Frustrating spins 1/2 on a 12-site fragment of the triangular lattice

All 12 sites have spin s = 1/2. H = Σ J Sᵢ·Sⱼ over 19 bonds:
J = 2 on 1–3, 2–6, 6–7, 6–9, 7–8, 10–12
J = 1 on 2–3, 2–5, 3–7, 4–8, 5–9, 7–10, 8–11, 9–10
J = x on 1–2, 3–6, 5–6, 6–10, 9–12
As x rises from 0, bound the first point x* at which the ground state's total spin changes.

Bounds are rounded outwards (lower ones down, upper ones up), and the intercepts and slopes of the states' lines are rounded up. Percentages come from the printed bounds.

Write H = A + xB. For x ≤ 0, Lieb–Mattis applies to the sublattices {1,2,4,7,9,11,12} and {3,5,6,8,10}, of spins 7×1/2 = 7/2 and 5×1/2 = 5/2, so S = 1. Let E be the lowest energy with S = 1, and F that of the other 6 sectors. Certified diagonalization (<0.1 s) gives, at x = 0:
S | multiplets | energy ≥ | slope ⟨B⟩ ≤
0 | 132 | −7.979 | 0.692
1 | 297 | −8.362 | 0.734
2 | 275 | −7.259 | 0.715
3 | 154 | −5.276 | 0.925
4 | 54 | −2.863 | 0.907
The 2 sectors left out have energy ≥ 0.230.

Split B into solvable pieces, with S(…) summing spins:
  S₆·S(3,5,10) ≥ −(1/2)×(3/2 + 1) = −1.25
  S₁·S₂ ≥ −(1/2)×(1/2 + 1) = −0.75; likewise S₉·S₁₂
So B ≥ −1.25 − 2×0.75 = −2.75. By Weyl, F ≥ −7.979 − 2.75x while E's state at x = 0 gives E ≤ −8.361 + 0.734x, so x* ≥ 0.382/3.484 ≥ 0.109.

E and F are concave, so they lie above their chords and below their states' lines ⟨A⟩ + x⟨B⟩. The spin holds while one of E's lines is under F's chords, and has changed once one of F's lines is under E's chords. A coarse scan first finds the spin changed at x = 3, so start there.
x = 3: E ≥ −10.693 with line −3.166 − 2.508x, and F ≥ −10.74 (S = 0) with line −3.119 − 2.539x.
  −8.361 + 0.734x minus F's chord is −0.382 at 0 and 4.581 at 3, so x* ≥ 3×0.382/4.963 ≥ 0.23.
  −3.119 − 2.539x minus E's chord is 5.243 at 0 and −0.043 at 3, so x* ≤ 3×5.243/5.286 ≤ 2.98.
x = 2: E ≥ −8.556 with line −5.954 − 1.3x, and F ≥ −8.352 (S = 0) with line −4.077 − 2.136x.
  −8.361 + 0.734x minus F's chord is −0.382 at 0 and 1.459 at 2, so x* ≥ 2×0.382/1.841 ≥ 0.41.
  −3.119 − 2.539x minus E's chord is 0.359 at 2 and −0.043 at 3, so x* ≤ 2 + 1×0.359/0.402 ≤ 2.90.
x = 1: E ≥ −7.933 with line −7.937 + 0.005x, and F ≥ −7.601 (S = 0) with line −7.552 − 0.047x.
  [0, 1] is safe: at worst, where two of E's lines meet at 0.424/0.729, −7.934 < −7.760.
  −7.937 + 0.005x minus F's chord is −0.331 at 1 and 0.425 at 2, so x* ≥ 1 + 1×0.331/0.756 ≥ 1.43.
x = 1.7: E ≥ −8.231 with line −6.736 − 0.878x, and F ≥ −7.924 (S = 0) with line −6.421 − 0.883x.
  [1, 1.7] is safe: at worst, where two of E's lines meet at 1.201/0.883, −7.930 < −7.768.
  [1.7, 2] is safe: at worst, at 2, −8.554 < −8.352.
  −5.954 − 1.3x minus F's chord is −0.202 at 2 and 0.886 at 3, so x* ≥ 2 + 1×0.202/1.088 ≥ 2.18.
x = 2.5: E ≥ −9.4807 with line −3.7459 − 2.2938x, and F ≥ −9.4978 (S = 0) with line −3.4681 − 2.4118x.
  −5.954 − 1.3x minus F's chord is −0.202 at 2 and 0.2938 at 2.5, so x* ≥ 2 + 0.5×0.202/0.4958 ≥ 2.20.
  −3.4681 − 2.4118x minus E's chord is 0.2643 at 2 and −0.0169 at 2.5, so x* ≤ 2 + 0.5×0.2643/0.2812 ≤ 2.47.
x = 2.3: E ≥ −9.0456 with line −4.4203 − 2.0109x, and F ≥ −9.0234 (S = 0) with line −3.6693 − 2.3278x.
  [2, 2.3] is safe: at worst, at 2.3, −9.045 < −9.024.
  −4.4203 − 2.0109x minus F's chord is −0.02197 at 2.3 and 0.05025 at 2.5, so x* ≥ 2.3 + 0.2×0.02197/0.07222 ≥ 2.360.
  −3.4681 − 2.4118x minus E's chord is 0.03036 at 2.3 and −0.0169 at 2.5, so x* ≤ 2.3 + 0.2×0.03036/0.04726 ≤ 2.429.
x = 2.4: E ≥ −9.2562 with line −4.0082 − 2.1866x, and F ≥ −9.2585 (S = 0) with line −3.5629 − 2.3731x.
  −4.0082 − 2.1866x minus F's chord is −0.01398 at 2.3 and 0.00246 at 2.4, so x* ≥ 2.3 + 0.1×0.01398/0.01644 ≥ 2.3850.
  −3.5629 − 2.3731x minus E's chord is 0.02457 at 2.3 and −0.00214 at 2.4, so x* ≤ 2.3 + 0.1×0.02457/0.02671 ≤ 2.3920.

So 2.3850 ≤ x* ≤ 2.3920. The width is 0.29% of the lower end, and Weyl's bound reached 4.6% of that end. Classical spins start to cant near 0.611. Further diagonalization finds a ground state with S = 0 at x = 2.4, 3, 5 and 10.